Comparing nine minima of two electrons on four charges 1/2

Two electrons move in the continuum around fixed charges 1/2, 1/2, 1/2 and 1/2. In atomic units Ĥ has their kinetic energy and all Coulomb energies, including C/R among the centres. E(R) is the lowest level of the symmetry named:
(a) X(1), X(2), X(3) and X(4) form a regular tetrahedron of edge R: ¹T₂ of Td
(b) X(1), X(2), X(3) and X(4) form a regular tetrahedron of edge R: ³A₁ of Td
(c) X(1), X(2), X(3) and X(4) form a regular tetrahedron of edge R: ³T₂ of Td
(d) X(1), X(2), X(3) and X(4) go round a rhombus of side R, whose angle at X(1) is 60°: ¹B₃u of D2h, in the xy plane, with X(1) at (0.87, 0, 0)R and X(2) at (0, 0.50, 0)R
(e) X(1), X(2), X(3) and X(4) go round a rhombus of side R, whose angle at X(1) is 60°: ¹B₂u of D2h, in the xy plane, with X(1) at (0.87, 0, 0)R and X(2) at (0, 0.50, 0)R
(f) X(1), X(2), X(3) and X(4) go round a rhombus of side R, whose angle at X(1) is 60°: ³Ag of D2h
(g) X(1), X(2), X(3) and X(4) go round a rhombus of side R, whose angle at X(1) is 60°: ³B₃u of D2h, in the xy plane, with X(1) at (0.87, 0, 0)R and X(2) at (0, 0.50, 0)R
(h) X(1), X(2), X(3) and X(4) go round a rhombus of side R, whose angle at X(1) is 60°: ³B₂u of D2h, in the xy plane, with X(1) at (0.87, 0, 0)R and X(2) at (0, 0.50, 0)R
(i) X(1), X(2), X(3) and X(4) go round a rhombus of side R, whose angle at X(1) is 60°: ³B₁u of D2h, in the xy plane, with X(1) at (0.87, 0, 0)R and X(2) at (0, 0.50, 0)R
How do their minima over R compare?

Bounds are rounded outwards (lower ones down, upper ones up). Differences between minima and their percentages come from the printed bounds.

At sizes chosen from an uncertified scan of each curve, correlated Gaussians give upper bounds. Lower bounds come from Bazley's projection of the repulsion, or from Temple's inequality weighted by the inverse kinetic energy, with Bazley's bound on the next level of the same symmetry. Near each minimum:

curve | C | enclosures of E at sizes R
(a) | 6·(1/4)/1 = 1.5 | [−0.335977, −0.335753] at 3.15, [−0.336539, −0.336213] at 3.25, [−0.336717, −0.336517] at 3.45, [−0.336403, −0.336225] at 3.65
(b) | 6·(1/4)/1 = 1.5 | [−0.320962, −0.320639] at 2.75, [−0.321828, −0.321264] at 2.92, [−0.3215, −0.32072] at 3.1, [−0.3209, −0.32016] at 3.18
(c) | 6·(1/4)/1 = 1.5 | [−0.3939599, −0.3939415] at 3.355, [−0.3940002, −0.3939787] at 3.4, [−0.3939577, −0.3939427] at 3.465
(d) | 5·(1/4)/1 + (1/4)/1.732 ≈ 1.394 | [−0.3571068, −0.3570918] at 3.335, [−0.3571323, −0.3571174] at 3.4, [−0.3571078, −0.3570913] at 3.44
(e) | 5·(1/4)/1 + (1/4)/1.732 ≈ 1.394 | [−0.3233930, −0.3233406] at 3.05, [−0.3234794, −0.3234323] at 3.13, [−0.323579, −0.323346] at 3.22, [−0.323514, −0.323278] at 3.25, [−0.323429, −0.323159] at 3.29, [−0.321947, −0.321740] at 3.55
(f) | 5·(1/4)/1 + (1/4)/1.732 ≈ 1.394 | [−0.3200789, −0.3200525] at 5.12, [−0.3201130, −0.3200922] at 5.25, [−0.3200760, −0.3200540] at 5.38
(g) | 5·(1/4)/1 + (1/4)/1.732 ≈ 1.394 | [−0.43719202, −0.43719031] at 3.04, [−0.43719601, −0.43719421] at 3.05, [−0.43719243, −0.43719073] at 3.068
(h) | 5·(1/4)/1 + (1/4)/1.732 ≈ 1.394 | [−0.38517678, −0.38516872] at 3.34, [−0.38519198, −0.38518424] at 3.38, [−0.38518012, −0.38517220] at 3.41
(i) | 5·(1/4)/1 + (1/4)/1.732 ≈ 1.394 | [−0.329246, −0.329137] at 2.71, [−0.330245, −0.329865] at 2.9, [−0.329285, −0.329163] at 3.1

Scaling lengths by R turns R²Ĥ into a kinetic energy plus R times a fixed potential, so R²E is concave and lies above its chords. The chords through those sizes bound the minimum, and chords through further ones, which are not listed, show that E is higher in the rest of the range given. Where that range is open at one end or both, bounds without the electrons' repulsion cover what remains. A minimum over less than all R may be only local.

curve | sizes solved | range | R at the minimum | minimum | above (g)
(a) | 11 | R ≤ 19 | 3.15 to 3.65 | [−0.33694, −0.336517] | [0.10025421, 0.1006813] (±0.21%)
(b) | 9 | R ≤ 18 | 2.75 to 3.18 | [−0.32198, −0.321264] | [0.11521421, 0.1159343] (±0.31%)
(c) | 12 | all R | 3.355 to 3.465 | [−0.394018, −0.3939787] | [0.04317621, 0.0432196] (±0.050%)
(d) | 12 | R ≤ 17 | 3.335 to 3.44 | [−0.357155, −0.3571174] | [0.08003921, 0.0800809] (±0.026%)
(e) | 12 | R ≤ 13 | 3.05 to 3.55 | [−0.323605, −0.3234323] | [0.11358921, 0.1137660] (±0.078%)
(f) | 18 | all R | 5.12 to 5.38 | [−0.320148, −0.3200922] | [0.11704621, 0.1171061] (±0.026%)
(g) | 12 | R ≤ 15 | 3.04 to 3.068 | [−0.4371983, −0.43719421] | —
(h) | 13 | all R | 3.34 to 3.41 | [−0.3851992, −0.38518424] | [0.05199501, 0.05201406] (±0.018%)
(i) | 9 | R ≤ 17 | 2.71 to 3.1 | [−0.33030, −0.329865] | [0.10689421, 0.1073333] (±0.20%)

The minima are ordered (g) < (c) < (h) < (d) < (a) < (i) < (e) < (b) < (f). At R = 3.05, (g) is at least 0.04317621 below each of the others anywhere in its range. Nothing is proved about other shapes.